Bounds on the magnetization curve of the spin-3/2 Heisenberg antiferromagnet on a bond-depleted face-centred cubic lattice, J = (1/3, 1)

Spins 3/2 sit on an infinite face-centred cubic lattice with 1/2 of its bonds removed. Its 3D cell has three sites (A1 to A3), and A3(0,0,1) is A3 shifted by (0,0,1) cells. Each cell's nine bonds form two symmetry classes:
class 1, J₁ = 1/3: A1–A2, A1–A3(0,0,1), A2–A3 (making chains)
class 2, J₂ = 1: A1–A1(1,0,0), A1–A1(0,1,0), A2–A2(1,0,0), A2–A2(1,−1,0), A3–A3(0,1,0), A3–A3(1,−1,0) (making sheets)
H = Σ J Sᵢ·Sⱼ − h Σ Sᶻᵢ counts each bond once, with ħ = 1. Bound the ground-state energy per site e at every h ≥ 0, and the field h* at which all spins become polarized.

Decimal bounds and ranges are rounded outwards (lower ends down, upper ends up). Gaps come from the rounded bounds.

Let c₁, c₂ be the mean of ⟨S·S⟩ over each class, and m that of ⟨Sᶻ⟩. Then e = (1/3)c₁ + 2c₂ − hm. A piece with total spin T has Tᶻ ≤ T, so any rising line under its levels, plotted against T, is an operator inequality in Tᶻ. Averaged over the piece's symmetry copies, it holds for these means in any state. S₁, S₂, … are a piece's spins as listed, and a sum of spins shares its letter with its quantum number.

The bond A1–A2 has levels −15/4, −11/4, −3/4, 9/4 at T = 0, 1, 2, 3, so c₁ ≥ max[−15/4, 2m − 15/4, 4m − 19/4, 6m − 27/4].
The bond A1–A1(1,0,0) likewise gives c₂ ≥ max[−15/4, 2m − 15/4, 4m − 19/4, 6m − 27/4].
(a) On the square {A1, A1(1,1,0), A1(1,0,0), A1(0,1,0)} (opposite corners first), K = S₁+S₂, L = S₃+S₄ and T = K+L give K·L = (1/2)T(T+1) − (1/2)L(L+1) − (1/2)K(K+1). Its lowest level for each T is −12, −11, −9, −6, −2, 3, 9 at T = 0, 1, 2, 3, 4, 5, 6, and Tᶻ averages to 4m. So
  4c₂ ≥ max[−12, 4m − 12, 8m − 13, 12m − 15, 16m − 18, 20m − 22, 24m − 27].
(b) On the six-arm star {A1, A2, A1(1,0,0), A1(−1,0,0), A1(0,1,0), A1(0,−1,0), A3(0,0,1)}, K = S₂+…+S₇ and T = S₁+K give S₁·K = (1/2)T(T+1) − (1/2)K(K+1) − 15/8. Its lowest level for each T is −9/2, −6, −15/2, −9, −21/2, −12, −27/2, −15, −13/2, 3, 27/2 at T = 1/2, 3/2, 5/2, 7/2, 9/2, 11/2, 13/2, 15/2, 17/2, 19/2, 21/2, and Tᶻ averages to 7m. So
  2c₁ + 4c₂ ≥ max[−15, (119/2)m − 315/4, (133/2)m − 349/4, (147/2)m − 387/4].
(c) The square {A1, A2(1,0,0), A2, A1(1,0,0)} (opposite corners first) has the levels of (a), and Tᶻ averages to 4m. So
  2c₁ + 2c₂ ≥ max[−12, 4m − 12, 8m − 13, 12m − 15, 16m − 18, 20m − 22, 24m − 27].
(d) On the four-arm star {A1, A1(1,0,0), A1(−1,0,0), A1(0,1,0), A1(0,−1,0)}, K = S₂+S₃+S₄+S₅ and T = S₁+K give S₁·K = (1/2)T(T+1) − (1/2)K(K+1) − 15/8. Its lowest level for each T is −9/2, −6, −15/2, −9, −21/2, −5, 3/2, 9 at T = 1/2, 3/2, 5/2, 7/2, 9/2, 11/2, 13/2, 15/2, and Tᶻ averages to 5m. So
  4c₂ ≥ max[−21/2, (55/2)m − 141/4, (65/2)m − 163/4, (75/2)m − 189/4].

Minimizing e under these, with c₁ ≤ 9/4, c₂ ≤ 9/4 and |m| ≤ 3/2, gives a broken line:
h | optimal c₁, c₂ | optimal m | e ≥
0 to 8/3 | −9/4, −21/8 | 5/16 | −6 − (5/16)h
8/3 to 14/3 | −5/2, −5/2 | 3/8 | −35/6 − (3/8)h
14/3 to 7 | −9/4, −9/4 | 1/2 | −21/4 − (1/2)h
7 to 28/3 | −3/2, −3/2 | 3/4 | −7/2 − (3/4)h
28/3 to 35/3 | −1/2, −1/2 | 1 | −7/6 − h
35/3 to 14 | 3/4, 3/4 | 5/4 | 7/4 − (5/4)h
above 14 | 9/4, 9/4 | 3/2 | 21/4 − (3/2)h
As e is concave in h, and its slope is at least −3/2, only the corners need proof, each by a positive combination of the inequalities. For example:
  h = 0: e = (1/3)(c₁ + 2c₂) + (4/3)c₂ ≥ −5/2 − 7/2 = −6
  h = 7: e = (5/3)(c₂ − 3m) + (1/3)(c₁ + c₂ − 6m) ≥ −25/4 − 5/2 = −35/4
  h = 14: e = (1/3)(c₁ − 6m) + 2(c₂ − 6m) ≥ −9/4 − 27/2 = −63/4

Trial states give upper bounds. In the cone state the spins have azimuth 0° at A1, 180° at A2, 0° at A3, advancing by 120°, 240° and 180° per cell along the axes, and one polar angle θ. So e ≤ −3 sin²θ + (21/4) cos²θ − (3/2)h cos θ, which is least at cos θ = (1/11)h, up to 1.
State 1 has all spins up: c₁ = 9/4, c₂ = 9/4 and m = 3/2, so e ≤ 21/4 − (3/2)h.

The pieces are added one at a time below. Gaps are relative to 3.000, the size of the trial energy at h = 0. The last column is what the inequalities allow once e is at most the trial energy, before that is rounded.
h | e ≥ from bonds | with (a) | with (b) | with (c) | with (d) | e ≤ | gap | m over its saturated value
0 | −8.750 | −7.250 | −6.500 | −6.500 | −6.000 | −3.000 (cone) | 100% | ≤ 0.54
2 | −8.750 | −7.250 | −6.667 | −6.667 | −6.625 | −3.272 (cone) | 112% | ≤ 0.66
4 | −8.750 | −7.584 | −7.445 | −7.334 | −7.334 | −4.090 (cone) | 108% | ≤ 0.77
6 | −9.417 | −8.417 | −8.417 | −8.250 | −8.250 | −5.454 (cone) | 93% | ≤ 0.86
8 | −10.417 | −9.584 | −9.584 | −9.500 | −9.500 | −7.363 (cone) | 71% | 0.11 to 0.94
10 | −11.750 | −11.250 | −11.250 | −11.167 | −11.167 | −9.818 (cone) | 45% | 0.27 to 0.99
12 | −13.750 | −13.250 | −13.250 | −13.250 | −13.250 | −12.750 (state 1) | 17% | 0.56 to 1.00

Above h = 14 the lower bound equals the polarized state's energy, so h* ≤ 14. The cone is lower than that state up to h = 11. Small tilts εu, with u = −1, 9, −1 on A1, A2, A3 and reversed with each step along the first or third axis, do better. As Σ(uᵢ − uⱼ)² is 204 and 656 by class, they change a cell's energy by ε²/2 times hΣSᵢuᵢ² − ΣJSᵢSⱼ(uᵢ − uⱼ)² = (249/2)h − 1629, which is negative for h < 1086/83. So 13.084 ≤ h* ≤ 14.000.